Density-matrix bounds for HBOH⁻ as it twists about B–O, (8e, 7o)

The model geometry is planar Cs, with these bond lengths in Å: B–O 1.42; B–H1 1.30; O–H2 0.96. Angles: H1–B–O 102°, H2–O–B 103°. Dihedral: H1–B–O–H2 180°. From there the two halves turn rigidly about B–O, until the dihedral H1–B–O–H2 is θ = 0°, 30°, 60°, 90°, 120°, 150° and 180°. At each point H is the Coulomb Hamiltonian of 8 electrons in the 7 natural orbitals of a singlet CASSCF/STO-3G solution, with 4 inner orbitals kept full. This finite model is defined by its integrals in double precision, and its lower bounds say nothing about the continuum.

Orbitals at 180° (main atomic weights):
1: O 2pπ
2: σ(B–O); O 2p 59%, B 2s 16%
3: σ(B–H1); H1 1s 51%, B 2p 33%
4: on B; B 2s 52%, B 2p 46%
5: B 2pπ
6: σ*(B–H1); B 2p 64%, H1 1s 27%
7: σ*(B–O, B–H1); B 2p 41%, B 2s 26%, H1 1s 13%

E(θ) is H's lowest singlet eigenvalue, in millihartree (mEh) from −99.060 hartree. The correlation energy will mean its depth below the restricted Hartree–Fock solution of H that is reached from Φ, the closed-shell determinant of these orbitals with most weight in that state. How do the lower bounds hold up along this path, and do MP2 or coupled cluster fall below them?

Energy bounds are rounded outwards (lower ones down, upper ones up), and MP2, CCSD and CCSD(T) energies towards E. The bounds' gaps, and the percentages that follow, come from the printed numbers.

⟨H⟩ is linear in the one- and two-electron density matrices (the moments), so its minimum under conditions that every state obeys is a lower bound, here certified in interval arithmetic. The minimizing moments are called the optimum. With annihilators a, occupations n = a†a and their total N, ⟨B†B⟩ ≥ 0 for any linear combination B of monomials aa (D), a†a† (Q) or a†a (G). For aaa (T1) or a†aa (T2), the three-electron terms cancel in ⟨B†B + BB†⟩ ≥ 0. The moments are spin-invariant, and obey the sum rules ⟨X(N − 8)⟩ = ⟨XS_z⟩ = 0 for X = 1 or a†a.

Full CI gives the trial state Ψ, which is numerically exact, so the gaps below are the lower bounds' own slack.
θ | natural occupations | weight of Φ | correlation energy | E ≤
0° | 1.99 1.98 1.98 1.93 0.07 0.03 0.02 | 0.94 | 60.3 | −55.380
30° | 1.99 1.98 1.98 1.93 0.07 0.03 0.02 | 0.94 | 59.4 | −50.733
60° | 1.99 1.99 1.98 1.92 0.08 0.03 0.02 | 0.94 | 56.8 | −38.275
90° | 2.00 1.99 1.98 1.91 0.08 0.03 0.02 | 0.94 | 54.1 | −28.408
120° | 1.99 1.99 1.98 1.92 0.08 0.03 0.02 | 0.94 | 56.6 | −37.272
150° | 1.99 1.99 1.98 1.93 0.07 0.03 0.02 | 0.94 | 59.1 | −53.893
180° | 1.99 1.99 1.98 1.94 0.07 0.03 0.02 | 0.94 | 60.0 | −61.541

Lower bounds, with each gap as a share of the correlation energy:
θ | DQ | DQG | DQG+T1 | DQG+T1+T2
0° | −179.5 (206%) | −64.77 (16%) | −58.14 (4.6%) | −55.538 (0.26%)
30° | −170.1 (201%) | −60.02 (16%) | −53.46 (4.6%) | −50.886 (0.26%)
60° | −141.5 (182%) | −47.23 (16%) | −40.83 (4.5%) | −38.408 (0.23%)
90° | −107.5 (146%) | −36.52 (15%) | −30.372 (3.6%) | −28.507 (0.18%)
120° | −137.4 (177%) | −46.13 (16%) | −39.82 (4.5%) | −37.399 (0.22%)
150° | −170.2 (197%) | −62.94 (15%) | −56.59 (4.6%) | −54.038 (0.25%)
180° | −182.2 (201%) | −70.58 (15%) | −64.23 (4.5%) | −61.689 (0.25%)
mean seconds | 0.2 | 0.3 | 0.7 | 5.9

Next is the DQG optimum, uncertified. An eigenvalue is the least value of a condition's mean square over B with coefficients of norm 1 (– if above −10⁻⁵).
θ | DQG gap | largest difference from Ψ's occupations | T1 eigenvalue | T2 eigenvalue | gap closed by T1
0° | 9.39 | 0.022 | −0.0082 | −0.013 | 71%
30° | 9.287 | 0.023 | −0.0082 | −0.013 | 71%
60° | 8.955 | 0.024 | −0.0082 | −0.013 | 71%
90° | 8.112 | 0.022 | −0.0077 | −0.012 | 76%
120° | 8.858 | 0.024 | −0.0080 | −0.012 | 71%
150° | 9.047 | 0.022 | −0.0079 | −0.012 | 70%
180° | 9.039 | 0.022 | −0.0079 | −0.012 | 70%

At 0°, where the DQG gap is largest in mEh, Ψ has the leading weights |2222000⟩ 0.943, |2220200⟩ 0.026, |2202020⟩ 0.0047 (digits are occupations of that point's natural orbitals, in order). The DQG optimum violates T2, for example on orbitals 4 [on B], 6 [σ*(B–H1)] and 7 [σ*(B–O)]. Take B₁ = a†₆↓a₆↑a₄↓ and B₂ = a†₇↓a₆↑a₄↓ (braces are anticommutators).
rounded mean of | Ψ | DQG
{B₁†, B₁} = n₄↓n₆↑(1−n₆↓) + (1−n₄↓)(1−n₆↑)n₆↓ = n₆↓ + n₄↓n₆↑ − n₄↓n₆↓ − n₆↑n₆↓ | 0.0036 | 0.0009
{B₂†, B₂} = n₄↓n₆↑(1−n₇↓) + (1−n₄↓)(1−n₆↑)n₇↓ | 0.0072 | −0.0002
{B₁†, B₂} = −[n₄↓n₆↑ − (1−n₄↓)(1−n₆↑)]a†₇↓a₆↓ = (1 − n₄↓ − n₆↑)a†₇↓a₆↓ | −0.0030 | −0.0025
The last column's −0.0002 for B₂ is already impossible, and the cross term makes it worse. For B = B₁ + B₂, ⟨B†B + BB†⟩ = 0.0009 − 0.0002 − 2×0.0025 = −0.0043, against 0.0048 in Ψ. Alone, this 2×2 block gives E ≥ −64.58, closing 2.0% of the gap.

That optimum also violates T1, for example on orbitals 3 [σ(B–H1)], 4 [on B] and 6 [σ*(B–H1)]. Take B₁ = a₄↓a₄↑a₃↑ and B₂ = a₆↓a₆↑a₃↑.
rounded mean of | Ψ | DQG
{B₁†, B₁} = n₃↑n₄↑n₄↓ + (1−n₃↑)(1−n₄↑)(1−n₄↓) = 1 − n₃↑ − n₄↑ − n₄↓ + n₃↑n₄↑ + n₃↑n₄↓ + n₄↑n₄↓ | 0.9561 | 0.9560
{B₂†, B₂} = n₃↑n₆↑n₆↓ + (1−n₃↑)(1−n₆↑)(1−n₆↓) | 0.0061 | 0.0050
{B₁†, B₂} = [n₃↑ + (1−n₃↑)]a†₄↑a†₄↓a₆↓a₆↑ = a†₄↑a†₄↓a₆↓a₆↑ | −0.0597 | −0.0819
In the last column the cross term's size exceeds the Cauchy–Schwarz limit √(0.9560×0.0050) = 0.0691. For B = B₁ + 9B₂, ⟨B†B + BB†⟩ = 0.9560 + 81×0.0050 − 18×0.0819 = −0.1132, against 0.3756 in Ψ. Alone, this 2×2 block gives E ≥ −64.65, closing 1.3% of the gap.

At 90°, Ψ has the leading weights |2222000⟩ 0.938, |2220200⟩ 0.038, |2202020⟩ 0.0057. The DQG optimum violates T1, for example on orbitals 3 [σ(B–H1)], 4 [on B] and 6 [σ*(B–H1)]. Take B₁ = a₄↓a₄↑a₃↑ and B₂ = a₆↓a₆↑a₃↑.
rounded mean of | Ψ | DQG
{B₁†, B₁} = n₃↑n₄↑n₄↓ + (1−n₃↑)(1−n₄↑)(1−n₄↓) = 1 − n₃↑ − n₄↑ − n₄↓ + n₃↑n₄↑ + n₃↑n₄↓ + n₄↑n₄↓ | 0.9459 | 0.9429
{B₂†, B₂} = n₃↑n₆↑n₆↓ + (1−n₃↑)(1−n₆↑)(1−n₆↓) | 0.0048 | 0.0035
{B₁†, B₂} = [n₃↑ + (1−n₃↑)]a†₄↑a†₄↓a₆↓a₆↑ = a†₄↑a†₄↓a₆↓a₆↑ | −0.0546 | −0.0710
In the last column the cross term's size exceeds the Cauchy–Schwarz limit √(0.9429×0.0035) = 0.0574. For B = B₁ + 10B₂, ⟨B†B + BB†⟩ = 0.9429 + 100×0.0035 − 20×0.0710 = −0.1271, against 0.3339 in Ψ. Alone, this 2×2 block, the better of two tried, gives E ≥ −36.38, closing 1.7% of the gap.

At 180°, Ψ has the leading weights |2222000⟩ 0.944, |2220200⟩ 0.026, |2202020⟩ 0.0040. The DQG optimum violates T1, for example on orbitals 2 [σ(B–O)], 4 [on B], 5 [B 2pπ] and 6 [σ*(B–H1)]. Take B₁ = a₆↑a₅↑a₂↓ and B₂ = a₆↑a₅↑a₄↓.
rounded mean of | Ψ | DQG
{B₁†, B₁} = n₂↓n₅↑n₆↑ + (1−n₂↓)(1−n₅↑)(1−n₆↑) = 1 − n₂↓ − n₅↑ − n₆↑ + n₂↓n₅↑ + n₂↓n₆↑ + n₅↑n₆↑ | 0.0048 | 0.0076
{B₂†, B₂} = n₄↓n₅↑n₆↑ + (1−n₄↓)(1−n₅↑)(1−n₆↑) | 0.0018 | −0.0005
{B₁†, B₂} = [n₅↑n₆↑ − (1−n₅↑)(1−n₆↑)]a†₂↓a₄↓ = −(1 − n₅↑ − n₆↑)a†₂↓a₄↓ | 0.0017 | 0.0038
The last column's −0.0005 for B₂ is already impossible, and the cross term makes it worse. For B = B₁ − 2B₂, ⟨B†B + BB†⟩ = 0.0076 − 4×0.0005 − 4×0.0038 = −0.0096, against 0.0052 in Ψ. Alone, this 2×2 block gives E ≥ −70.49, closing 1.0% of the gap.

That optimum also violates T2, for example on orbitals 4 [on B], 6 [σ*(B–H1)] and 7 [σ*(B–O, B–H1)]. Take B₁ = a†₆↓a₇↑a₄↓ and B₂ = a†₇↓a₆↑a₄↓.
rounded mean of | Ψ | DQG
{B₁†, B₁} = n₄↓(1−n₆↓)n₇↑ + (1−n₄↓)n₆↓(1−n₇↑) = n₆↓ − n₄↓n₆↓ + n₄↓n₇↑ − n₆↓n₇↑ | 0.0109 | 0.0139
{B₂†, B₂} = n₄↓n₆↑(1−n₇↓) + (1−n₄↓)(1−n₆↑)n₇↓ | 0.0068 | −0.0002
{B₁†, B₂} = −[n₄↓ + (1−n₄↓)]a†₇↑a†₇↓a₆↓a₆↑ = −a†₇↑a†₇↓a₆↓a₆↑ | −0.0039 | −0.0043
The last column's −0.0002 for B₂ is already impossible, and the cross term makes it worse. For B = B₁ + 3B₂, ⟨B†B + BB†⟩ = 0.0139 − 9×0.0002 − 6×0.0043 = −0.0137, against 0.0487 in Ψ. Alone, this 2×2 block gives E ≥ −70.54, closing 0.4% of the gap.

MP2, CCSD (iterated from the CISD amplitudes) and CCSD(T) are floating-point values for the same H, on the restricted Hartree–Fock solution that Φ relaxes to.
θ | HOMO–LUMO gap (hartree) | MP2 | CCSD | CCSD(T)
0° | 0.52 | −34.9 | −53.52 | −55.00
30° | 0.51 | −30.1 | −49.06 | −50.38
60° | 0.50 | −17.4 | −37.10 | −37.98
90° | 0.50 | −7.7 | −27.71 | −28.20
120° | 0.50 | −16.5 | −36.09 | −36.97
150° | 0.52 | −33.4 | −52.20 | −53.53
180° | 0.52 | −41.3 | −59.67 | −61.16
All the values shown lie above the upper bounds, and so above E.

One point's lower bound and another's upper bound enclose E(90°) − E(180°), which the trial energies put at 33.133.
conditions | at least | at most | width over that
DQG | −36.52 − (−61.541) = 25.021 | −28.408 − (−70.58) = 42.172 | 52%
DQG+T1 | −30.372 − (−61.541) = 31.169 | −28.408 − (−64.23) = 35.822 | 14%
DQG+T1+T2 | −28.507 − (−61.541) = 33.034 | −28.408 − (−61.689) = 33.281 | 0.75%
DQG+T1 proves that 180° is the lowest of these points in this orbital space, whereas DQG cannot rule out 0° or 150°.